The spinless Salpeter equation for a particle of mass 1 in a Coulomb potential with a Gaussian well

In the continuum in three dimensions (ħ = c = 1), H = √(p² + 1) + V(r), with V = −0.2/r − 0.3e^(−0.05r²). Bound the lowest level E for ℓ = 0, 1 and 2. Gaps are relative to the binding energy below 1.

Bounds are rounded outwards (lower ones down, upper ones up). Gaps and other percentages come from the printed numbers.

Two local substitutes for the root give lower bounds. One is Herbst's inequality, which in the sector ℓ is |p| ≥ C/r with C = 2Γ(ℓ/2 + 1)²/Γ(ℓ/2 + ½)². It's applied after √(p² + 1) ≥ s|p| + √(1 − s²) for any s in [0, 1]. The other uses that the square root is operator monotone: for any φ(r), 1 + p² ≥ M = 1 + φ′ + (2ℓ + 2)φ/r − φ², so H ≥ V + √M if M ≥ 0. From above, the root lies below each tangent (1 + p² + μ²)/(2μ), which gives a Schrödinger operator, and Ritz's method can take it exactly in momentum space. All bounds are proved in interval arithmetic. Brackets show the gap to the best bound on the other side.

For ℓ = 0, where the binding energy is about 0.189 (uncertified):
- With C = 2/π and s = 0.43, V + 0.43C/r ≥ −0.2194, with its minimum at r ≈ 1.4, and the mass adds about 0.9028, so E ≥ 0.683 (68%).
- φ = 0.5/r gives M = 0.25/r² + 1 and E ≥ 0.632 (95%), tightest at r ≈ 0.98.
- φ = 0.18/r + 0.29r e^(−0.2r) gives M = 0.1476/r² + 1 + 0.7656e^(−0.2r) − 0.058r e^(−0.2r) − 0.0841r²e^(−0.4r) and E ≥ 0.797 (7.7%), tightest at r ≈ 0.58 and 3.0.
- φ = 0.042/r + 0.3r e^(−0.2r) + 0.24e^(−r) gives M = 0.040236/r² + 1 + 0.8748e^(−0.2r) − 0.06r e^(−0.2r) − 0.09r²e^(−0.4r) + 0.45984e^(−r)/r − 0.24e^(−r) − 0.144r e^(−1.2r) − 0.0576e^(−2r) and E ≥ 0.8028 (4.6%), tightest at r ≈ 2.8.
- The best φ solves a Klein–Gordon problem: a validated node count shows 1 + p² ≥ max(0.8097 − V, 0)², so E ≥ 0.8097 (0.95%).
- The nonrelativistic tangent μ = 1 adds 1 to the level of p²/2 + V, at most −0.17495, so E ≤ 0.8251 (8.1%).
- The tangent μ = 1.12 adds about 1.00643 to the level of p²/2.24 + V, at most −0.18810, so E ≤ 0.8184 (4.6%).
- The radial function e^(−0.56r) has ⟨V⟩ ≈ −0.31941 and ⟨p²⟩ = 0.3136, so Jensen's inequality would put its kinetic term below 1.14613. Its momentum density, ∝ p²/(p² + 0.3136)⁴, gives about 1.13318, so E ≤ 0.8138 (2.2%).
- Polynomials of 4, 6 and 8 terms times e^(−1.2r) give E ≤ 0.811853, 0.811528 and 0.811501 (1.7 s).
So 0.8097 ≤ E ≤ 0.811501, a gap of 0.95%. The last Ritz step gained 1.5% of that.

For ℓ = 1, where the binding energy is about 0.0482 (uncertified):
- With C = π/2 and s = 0.46, V + 0.46C/r ≥ −0.01711, with its minimum at r ≈ 3.0, and the mass adds about 0.88792, so E ≥ 0.8708 (168%).
- φ = 1.5/r gives M = 2.25/r² + 1 and E ≥ 0.8598 (191%), tightest at r ≈ 2.9.
- φ = 0.6/r + 0.127r e^(−0.1r) gives M = 1.44/r² + 1 + 0.4826e^(−0.1r) − 0.0127r e^(−0.1r) − 0.016129r²e^(−0.2r) and E ≥ 0.9290 (47%), tightest at r ≈ 3.0 and 14.
- φ = 0.2/r + 0.238r e^(−0.1r) − 20.8r/(400 + r²) gives M = 0.56/r² + 1 + 1.0948e^(−0.1r) − 0.0238r e^(−0.1r) − 0.056644r²e^(−0.2r) − 95.68/(400 + r²) + 9.9008r²e^(−0.1r)/(400 + r²) − 391.04r²/(400 + r²)² and E ≥ 0.9447 (15%), tightest at r ≈ 2.8, 10 and 49.
- The best φ gives E ≥ 0.95161 (0.54%).
- The nonrelativistic tangent μ = 1 adds 1 to the level of p²/2 + V, at most −0.038785, so E ≤ 0.96122 (20%).
- The tangent μ = 1.11 adds about 1.005450 to the level of p²/2.22 + V, at most −0.049662, so E ≤ 0.95579 (8.7%).
- The radial function r e^(−0.51r) has ⟨V⟩ ≈ −0.164152 and ⟨p²⟩ = 0.2601, so Jensen's inequality would put its kinetic term below 1.122542. Its momentum density, ∝ p⁴/(p² + 0.2601)⁶, gives about 1.116965, so E ≤ 0.95282 (2.5%).
- Polynomials of 4, 6 and 8 terms times r e^(−0.8r) give E ≤ 0.952188, 0.951882 and 0.951872 (1.7 s).
So 0.95161 ≤ E ≤ 0.951872, a gap of 0.54%. The last Ritz step gained 3.8% of that.

For ℓ = 2, where the binding energy is about 0.00224 (uncertified):
- With C = 8/π and s = 0.31, V + 0.31C/r ≥ 0, with its minimum at r → ∞, and the mass adds about 0.950737, so E ≥ 0.9507 (2100%).
- φ = 0.9/r + 2.3/(5 + r) gives M = 3.69/r² + 1 + 9.66/(r(5 + r)) − 7.59/(5 + r)² and E ≥ 0.99685 (41%), tightest at r ≈ 33.
- φ = 0.9/r + 4/(5 + r) − 0.19e^(−0.05r) gives M = 3.69/r² + 1 − 0.798e^(−0.05r)/r + 0.0095e^(−0.05r) − 0.0361e^(−0.1r) + 16.8/(r(5 + r)) + 1.52e^(−0.05r)/(5 + r) − 20/(5 + r)² and E ≥ 0.99712 (29%), tightest at r ≈ 4.7 and 38.
- φ = 4/r + 1.3/(5 + r) − 0.415e^(−0.05r) − 2.6e^(−0.5r) gives M = 4/r² + 1 + 0.83e^(−0.05r)/r + 0.02075e^(−0.05r) − 0.172225e^(−0.1r) − 2.6/(r(5 + r)) + 1.079e^(−0.05r)/(5 + r) + 5.2e^(−0.5r)/r + 1.3e^(−0.5r) − 2.158e^(−0.55r) − 2.99/(5 + r)² + 6.76e^(−0.5r)/(5 + r) − 6.76e^(−r) and E ≥ 0.99758 (8.1%), tightest at r ≈ 54.
- The best φ gives E ≥ 0.9977584 (0.10%).
- The nonrelativistic tangent μ = 1 adds 1 to the level of p²/2 + V, at most −0.00223444, so E ≤ 0.9977656 (0.32%).
- The tangent μ = 1.0023 adds about 1.00000264 to the level of p²/2.0046 + V, at most −0.00223977, so E ≤ 0.9977629 (0.20%).
- The radial function r² e^(−0.068r) has ⟨V⟩ ≈ −0.00454076 and ⟨p²⟩ = 0.004624, so Jensen's inequality would put its kinetic term below 1.00230934. Its momentum density, ∝ p⁶/(p² + 0.004624)⁸, gives about 1.00230723, so E ≤ 0.9977665 (0.36%).
- Polynomials of 4, 6 and 8 terms times r² e^(−0.15r) give E ≤ 0.9978824, 0.9977752 and 0.9977607 (1.9 s).
So 0.9977584 ≤ E ≤ 0.9977607, a gap of 0.10%.

The step from ℓ = 0 to ℓ = 1 is therefore between 0.1401 and 0.1422.